Ground-state conditions on ⟨X⟩ for the transverse-field Ising ferromagnet on a partly diamond-decorated Cairo pentagonal lattice, J = (−1, −0.3, −0.5), h = 1.5

Spins 1/2 with Pauli matrices X, Y, Z sit on the infinite Cairo pentagonal lattice with each bond of one kind replaced by a bonded pair of sites, each joined to both its ends. Its 2D cell has ten sites (A1, A2, B1 to B4, C1 to C4), and B3(0,−1) is B3 shifted by (0,−1) cells. Each cell's 18 bonds form three symmetry classes:
class 1, J₁ = −1: A1–B1, A1–B2, A1–B3(0,−1), A1–B4(−1,0), A2–B1, A2–B2(1,0), A2–B3, A2–B4(0,1) (original bonds, making a connected net)
class 2, J₂ = −0.3: B1–C1, B1–C2, B2–C3, B2–C4, B3–C3, B3–C4, B4–C1, B4–C2 (making squares)
class 3, J₃ = −0.5: C1–C2, C3–C4 (making dimers)
H = Σ J ZᵢZⱼ − h Σ Xᵢ counts each bond once, with h = 1.5. Bound x(B), the mean of ⟨X⟩ over the B sites, from both sides, for every periodic state that has the least energy per site, e.

Bounds and ranges are rounded outwards (lower ends down, upper ends up). Widths and percentages come from the printed numbers.

Let z₁, z₂, z₃ be the means of ⟨ZZ⟩ over each class and x(A), x(B), x(C) those of ⟨X⟩ over each letter's sites. Then e = −0.8 z₁ − 0.24 z₂ − 0.1 z₃ − 0.3 x(A) − 0.6 x(B) − 0.6 x(C). A ground state is stationary, ⟨[H, O]⟩ = 0 for any local O. It is also stable, ⟨P†[H, P]⟩ ≥ 0, as no local operator P can lower its energy (Bratteli–Kishimoto–Robinson). Both conditions are linear in the state, so they survive averaging over symmetries.

Call B1 site 0 and its neighbours A1, A2, C1, C2 sites 1 to 4. Then
  [H, Z₀]/2i = 1.5 Y₀
  [H, Y₀]/2i = −1.5 Z₀ + X₀Z₁ + X₀Z₂ + 0.3 X₀Z₃ + 0.3 X₀Z₄
For P = aZ₀ + ibY₀, stability reads a²(1.5 x(B)) + 2ab(1.5) + b²(1.5 x(B) + 2z₁ + 0.6 z₂) ≥ 0 for all real a and b. So x(B) > 0 and, since |⟨ZZ⟩| ≤ 1, the determinant gives 1.5 x(B)² + 2.6 x(B) ≥ 1.5. That alone proves x(B) ≥ 0.456.
Stationarity of Y₀Z₁, with equivalent strings merged, is
  x(B) + 1.5 ⟨Y₀Y₁⟩ − 1.5 z₁ + ⟨X₀Z₁Z₂⟩ + 0.6 ⟨X₀Z₁Z₃⟩ = 0.

Any state bounds e from above. These repeat a unit along the given cell vectors, perhaps with commuting or disjoint gates on top, so that interval arithmetic can evaluate them on the infinite lattice.
optimized unit | repeated by | e ≤
ten unentangled spins | (1,0) (0,1) | −1.7097
ten spins with 18 commuting gates exp(−iθSᶻSᶻ), one a bond, in local axes | (1,0) (0,1) | −1.7247
one 16-site and two 2-site clusters | (1,1) (1,−1) | −1.7218
one 10-site cluster joined by two 4-site gates | (1,0) (0,1) | −1.7256

The matrix ⟨P†Q⟩ over any list of operators is positive semidefinite in every state. A ground state averaged over symmetries keeps its energy, so entries can be equated under translations and 16 point operations, and many vanish or coincide by spin symmetries and time reversal. Optimizing over the remaining entries, or moments, is a semidefinite program, whose dual certificate is verified in interval arithmetic. Lists are centred on A1, B1 and C1, with 1 included, and reach is the sum of an operator's sites' distances from the centre, in bonds. This positivity uses X, Y, Z to reach 2 (51+36+24); H's own bond strings to reach 4 (20+13+9); other Pauli strings on bonds to reach 2 (32+40+40); products of spins two steps apart to reach 3 (162+108+81). Stability uses X, Y, Z to reach 2 (51+36+24); bond strings to reach 1 (36+36+27). The equations come from those short products O of two listed operators whose commutator needs no new moment. Each row minimizes and maximizes x(B), and also e where no trial energy is assumed.
row | constraints | moments | equations | x(B) | width, of the possible 2 | e | seconds for x(B)
1 | positivity, and e at most the unentangled state's | 1161 | 0 | 0.443 to 0.833 | 20% | ≥ −1.7351 | 3
2 | positivity, and e at most the best trial state's | 1161 | 0 | 0.527 to 0.767 | 12% | ≥ −1.7351 | 3
3 | positivity and stationarity, with no trial state | 1161 | 40 | −0.939 to 0.939 | 94% | −1.7346 to 1.7175 | 2
4 | row 3, and stability for P on one site | 1161 | 40 | 0.584 to 0.906 | 16% | −1.7346 to −1.5155 | 3
5 | row 3, and stability for sums of one-site operators | 1245 | 71 | 0.595 to 0.885 | 15% | −1.7344 to −1.5864 | 4
6 | row 5, with bond strings in those sums | 1479 | 157 | 0.603 to 0.885* | 14% | −1.7344 to −1.6381* | 26
7 | row 6 without stationarity | 1479 | 0 | 0.509 to 1.000* | 25% | −1.7351 to −1.5653* | 26
8 | row 6, and e at most the best trial state's | 1479 | 157 | 0.603 to 0.708* | 5.3% | ≥ −1.7344 | 20
9 | row 8 with longer lists | 3586 | 392 | 0.603 to 0.708* | 5.3% | ≥ −1.7344 | 67

A * marks a valid bound from a solve that stopped short. A row inherits any bound of a row whose constraints it includes, where that is tighter than its own solve gave. Row 9 takes X, Y, Z to reach 3 (87+84+54); three-spin products to reach 2 (162+162+81) for positivity and X, Y, Z to reach 3 (87+84+54) for stability. With no wavefunction at all, the conditions prove e ≤ −1.6381, which is weaker than even the unentangled state.

The rows' certificates aren't printed. Row 5 gives the best lower bound on e, and a trial state the best upper one. So −1.7344 ≤ e ≤ −1.7256, which is 0.0159 to 0.0247 below the unentangled state's −1.7097. Quantum Monte Carlo on 1000 sites at temperature 1/10 gives an uncertified −1.7262 ± 0.0003.
The result is 0.603 ≤ x(B) ≤ 0.708, from row 8. The unentangled state has 0.587, which is ruled out, and the best trial state has 0.625. Row 8 also bounds other symmetry-averaged means:
mean | proved range
z₁ | 0.599 to 0.756 (valid, but the solve stopped short)
z₂ | 0.270 to 0.374 (valid, but the solve stopped short)
z₃ | 0.242 to 0.320 (valid, but the solve stopped short)
ZZ on A1–C1 (2 steps apart) | 0.259 to 0.378 (valid, but the solve stopped short)
ZZ on A1–A2 (2 steps apart) | 0.606 to 0.876 (valid, but the solve stopped short)
ZZ on A1–B3 (3 steps apart) | 0.522 to 0.756 (valid, but the solve stopped short)